Bounds on the magnetization curve of the spin-1/2 Heisenberg antiferromagnet on the bond-decorated hyperhoneycomb lattice, J = (1, 1/3)

Spins 1/2 sit on the infinite hyperhoneycomb lattice with an extra site on every bond. Its 3D cell has ten sites (A1 to A4, B1, B2, C1 to C4), and C1(0,−1,0) is C1 shifted by (0,−1,0) cells. Each cell's twelve bonds form two symmetry classes:
class 1, J₁ = 1: A1–B1, A2–B2, A3–B1, A4–B2 (making three-site paths)
class 2, J₂ = 1/3: A1–C1, A1–C2, A2–C1(0,−1,0), A2–C2, A3–C3(0,0,1), A3–C4(−1,0,1), A4–C3, A4–C4 (making chains)
H = Σ J Sᵢ·Sⱼ − h Σ Sᶻᵢ counts each bond once, with ħ = 1. Bound the ground-state energy per site e at every h ≥ 0, and the field h* at which all spins become polarized.

Decimal bounds and ranges are rounded outwards (lower ends down, upper ends up). Gaps and the trial energy's size come from the rounded bounds.

Let c₁, c₂ be the mean of ⟨S·S⟩ over each class, and m that of ⟨Sᶻ⟩, which by site letter is m = (2/5)m(A) + (1/5)m(B) + (2/5)m(C). Then e = (2/5)c₁ + (4/15)c₂ − hm. A piece with total spin T has Tᶻ ≤ T, so any rising line under its levels, plotted against T, is an operator inequality in Tᶻ. Averaged over the piece's symmetry copies, it holds for these means in any state. S₁, S₂, … are a piece's spins as listed, and a sum of spins shares its letter with its quantum number.

The bond A1–B1 has levels −3/4, 1/4 at T = 0, 1, so c₁ ≥ max[−3/4, m(A) + m(B) − 3/4].
The bond A1–C1 likewise gives c₂ ≥ max[−3/4, m(A) + m(C) − 3/4].
(a) On the two-arm star {B1, A1, A3}, K = S₂+S₃ and T = S₁+K give S₁·K = (1/2)T(T+1) − (1/2)K(K+1) − 3/8. Its lowest level for each T is −1, 1/2 at T = 1/2, 3/2, and Tᶻ averages to 2m(A) + m(B). So
  2c₁ ≥ max[−1, 3m(A) + (3/2)m(B) − 7/4].
(b) The two-arm star {A1, C1, C2} has the levels of (a), and Tᶻ averages to m(A) + 2m(C). So
  2c₂ ≥ max[−1, (3/2)m(A) + 3m(C) − 7/4].
(c) On the three-arm star {A1, B1, C1, C2}, K = S₂+S₃+S₄ and T = S₁+K give S₁·K = (1/2)T(T+1) − (1/2)K(K+1) − 3/8. Its lowest level for each T is −3/4, −5/4, 3/4 at T = 0, 1, 2, and Tᶻ averages to m(A) + m(B) + 2m(C). So
  c₁ + 2c₂ ≥ max[−5/4, 2m(A) + 2m(B) + 4m(C) − 13/4].

Minimizing e under these, with c₁ ≤ 1/4, c₂ ≤ 1/4, |m(A)| ≤ 1/2, |m(B)| ≤ 1/2 and |m(C)| ≤ 1/2, gives a broken line:
h | optimal c₁, c₂ | optimal m(A), m(B), m(C) | e ≥
0 to 1 | −1/2, −3/8 | 1/12, 1/6, 7/24 | −3/10 − (11/60)h
1 to 7/4 | −1/2, 1/16 | 1/4, 0, 1/2 | −11/60 − (3/10)h
above 7/4 | 1/4, 1/4 | 1/2, 1/2, 1/2 | 1/6 − (1/2)h
As e is concave in h, and its slope is at least −1/2, only the corners need proof, each by a positive combination of the inequalities:
  h = 0: e = (4/15)c₁ + (2/15)(c₁ + 2c₂) ≥ −2/15 − 1/6 = −3/10
  h = 1: e = (1/5)(c₁ − m(A) − m(B)) + (1/5)c₁ + (1/15)(4c₂ − 3m(A) − 6m(C)) ≥ −3/20 − 1/10 − 7/30 = −29/60
  h = 7/4: e = (3/10)(−m(C)) + (1/5)(c₁ − m(A) − m(B)) + (1/20)(4c₁ − 6m(A) − 3m(B)) + (1/15)(4c₂ − 3m(A) − 6m(C)) ≥ −3/20 − 3/20 − 7/40 − 7/30 = −17/24

Trial states give upper bounds. In the cone state the spins have azimuth 0° at A1, 0° at A2, 0° at A3, 0° at A4, 180° at B1, 180° at B2, 180° at C1, 180° at C2, 180° at C3, 180° at C4 in every cell, and one polar angle θ. So e ≤ −(1/6) sin²θ + (1/6) cos²θ − (1/2)h cos θ, which is least at cos θ = (3/4)h, up to 1.
State 1 has all spins up: c₁ = 1/4, c₂ = 1/4 and m = 1/2, so e ≤ 1/6 − (1/2)h.

The pieces are added one at a time below. Gaps are relative to 0.166, the size of the trial energy at h = 0. The last column is what the inequalities allow once e is at most the trial energy, before that is rounded.
h | e ≥ from bonds | with (a) | with (b) | with (c) | e ≤ | gap | m over its saturated value
0 | −0.500 | −0.400 | −0.334 | −0.300 | −0.166 (cone) | 81% | ≤ 0.62
0.25 | −0.525 | −0.425 | −0.371 | −0.346 | −0.178 (cone) | 101% | ≤ 0.71
0.5 | −0.550 | −0.450 | −0.409 | −0.392 | −0.213 (cone) | 108% | ≤ 0.80
0.75 | −0.575 | −0.484 | −0.446 | −0.438 | −0.272 (cone) | 100% | ≤ 0.88
1 | −0.600 | −0.534 | −0.484 | −0.484 | −0.354 (cone) | 78% | 0.10 to 0.95
1.25 | −0.625 | −0.584 | −0.559 | −0.559 | −0.459 (cone) | 60% | 0.25 to 1.00
1.5 | −0.684 | −0.650 | −0.634 | −0.634 | −0.583 (state 1) | 31% | 0.40 to 1.00

Above h = 7/4 the lower bound equals the polarized state's energy, so h* ≤ 7/4. The cone is lower than that state up to h = 4/3. Small tilts εu, with u = −4, −4, −4, −4, 6, 6, 1, 1, 1, 1 on A1, A2, A3, A4, B1, B2, C1, C2, C3, C4, do better. As Σ(uᵢ − uⱼ)² is 400 and 200 by class, they change a cell's energy by ε²/2 times hΣSᵢuᵢ² − ΣJSᵢSⱼ(uᵢ − uⱼ)² = 70h − 350/3, which is negative for h < 5/3. So 1.666 ≤ h* ≤ 1.750.